The occupation of π₇ in 2,2′-bipyrrole from density matrices under an energy cap

2,2′-Bipyrrole, C₈H₈N₂, has the SMILES c1c[nH]c(-c2ccc[nH]2)c1, whose order numbers its heavy atoms. It is held planar, with these (y, z) in Å and their images under (y, z) → (−y, −z): C1 (−0.66, −2.91), C2 (0.71, −2.85), N3 (1.07, −1.53), C4 (−0.05, −0.72), C6 (1.15, 1.58). Hydrogens lie on the outer bisectors, with C–H = 1.09 Å and N–H = 1.01 Å. Ĥ is the Coulomb Hamiltonian of 8 of its 12 valence π electrons (62 electrons in all are frozen) in 8 orbitals: π₃² π₄² π₅² π₆² of Hartree–Fock (RHF) in 6-31G, and the 4 virtual π combinations closest to the STO-3G space. Its rounded integrals define a finite-basis problem, not the continuum one. Energies are in mEh, with totals counted from E(RHF) = −416.309 Eh. The Fock levels are π₃ −355 (17% each on C4 and C5), π₄ −351, π₅ −344 (24% each on C1 and C7), π₆ −247 (18% each on C2 and C8), π₇ 211 (15% each on C10 and C6), π₈ 322 (20% each on C2 and C8), π₉ 349 (23% each on C1 and C7) and π₁₀ 414 (25% each on C4 and C5). Percentages are uncertified weights of orbitals on atoms and, below, of vectors in excitations i → a of the RHF determinant (only the largest are listed).

ψ is the lowest of 900 ¹Ag states (in C₂h), and A is the occupation of π₇, the number of electrons in that orbital. Operators are projected on these states. Enclose ⟨A⟩ in ψ by semidefinite programs over the 580 elements of the one- and two-electron density matrices, given the electron number N, the spin S and an upper bound U on the energy. Bounds are rounded outwards. Widths are taken from the printed bounds; other table entries, intermediate steps and diagnostics use unrounded values.

The one-electron matrix of A has the rounded eigenvalues 0 (×7), 1. Filling the unrounded ones from either end with 4 pairs gives A₋ = 0 ≤ A ≤ A₊ = 2. Every state has ⟨O†O⟩ ≥ 0 for O ~ aa (D), a†a† (Q) and a†a (G), and ⟨O†O + OO†⟩ ≥ 0 for aaa (T1) and a†aa (T2). For O ~ a†a that keep its spin and spatial symmetry, the eigenstate ψ also obeys 12 Brillouin equations ⟨[Ĥ, O]⟩ = 0 (B) and, being the lowest, stability, ⟨[O†, [Ĥ, O]]⟩ ≥ 0 (St). So ⟨A⟩ lies between the extremes of A over all density matrices that pass these tests and have ⟨Ĥ⟩ ≤ U; no gap is needed. With U = −70.62, from full CI, verified dual solutions give these intervals, whose widths are in units of 0.0676, the distance from RHF's 0 to the uncertified true 0.0676:
conditions | largest block | seconds | energy ≥ | ⟨A⟩ | width
D and occupations ≤ 2 | 20 | 0.61 | −2182 | [A₋, A₊] | 30
DQ | 20 | 0.51 | −1043 | [A₋, 1.99] | 29
DQG | 32 | 1.0 | −82 | [0.01, 0.22] | 3.1
DQG + B | 32 | 0.99 | −82 | [0.01, 0.22] | 3.1
DQG + T1 + T2 | 256 | 34 | −70.86 | [0.056, 0.082] | 0.38
DQG + T1 + T2 + B | 256 | 35 | −70.86 | [0.056, 0.082] | 0.38

B removes under 3% of the DQG width. It cannot raise the energy bound, since the relaxed set is closed under orbital rotations. T1 and T2 take the distance from that bound to U from 11.38 to 0.24, for which a square-root law predicts a width of 0.21×√(0.24/11.38) ≈ 0.030; it is 0.026. Keeping occupations between 0 and 2, DQG + B gives [0.00, 0.35] without D, [0.01, 0.27] without Q and [A₋, 1.95] without G.

On states of this N and S, with the squares O†O sorted by O's spin, the DQG certificates read, with rounded multipliers, A − 0.01 ⪰ 0.00172(U − Ĥ) + squares, whose mean in ψ includes 35% from triplet G, 33% from singlet G and 11% from triplet D; and 0.22 − A ⪰ 0.00790(U − Ĥ) + squares, whose mean in ψ includes 35% from singlet G, 23% from triplet G and 22% from singlet D. DQG's extreme one-electron density matrices (uncertified) differ most in:
element | of A | at the minimum | in ψ | at the maximum
π₇ | 1 | 0.018 | 0.068 | 0.216
π₆ | 0 | 1.962 | 1.935 | 1.814
π₃–π₇ | 0 | 0.004 | 0.002 | 0.059
π₃ | 0 | 1.976 | 1.961 | 1.927
The minimum has |⟨[Ĥ, O]⟩| = 5.0 for the rotation of π₃ into π₇, and a violated doublet T2 condition, led by a†(π₈) a(π₁₀) a(π₆). The maximum has |⟨[Ĥ, O]⟩| = 15 for the rotation of π₃ into π₇, and a violated doublet T2 condition, led by a†(π₅) a(π₃) a(π₇).

Looser caps give these intervals, beside the extremes over genuine states under the same cap:
cap U | all ¹Ag states (uncertified) | DQG | DQG + B | DQG + B + St
none | – | [A₋, A₊] | [A₋, A₊] | [A₋, A₊]
0 (RHF) | [0.00, 0.51] | [A₋, 0.63] | [A₋, 0.63] | [A₋, 0.63]
−66.3 (CISD) | [0.03, 0.13] | [0.01, 0.25] | [0.01, 0.25] | [0.01, 0.25]
−70.62 (full CI) | [0.0656, 0.0697] | [0.01, 0.22] | [0.01, 0.22] | [0.01, 0.22]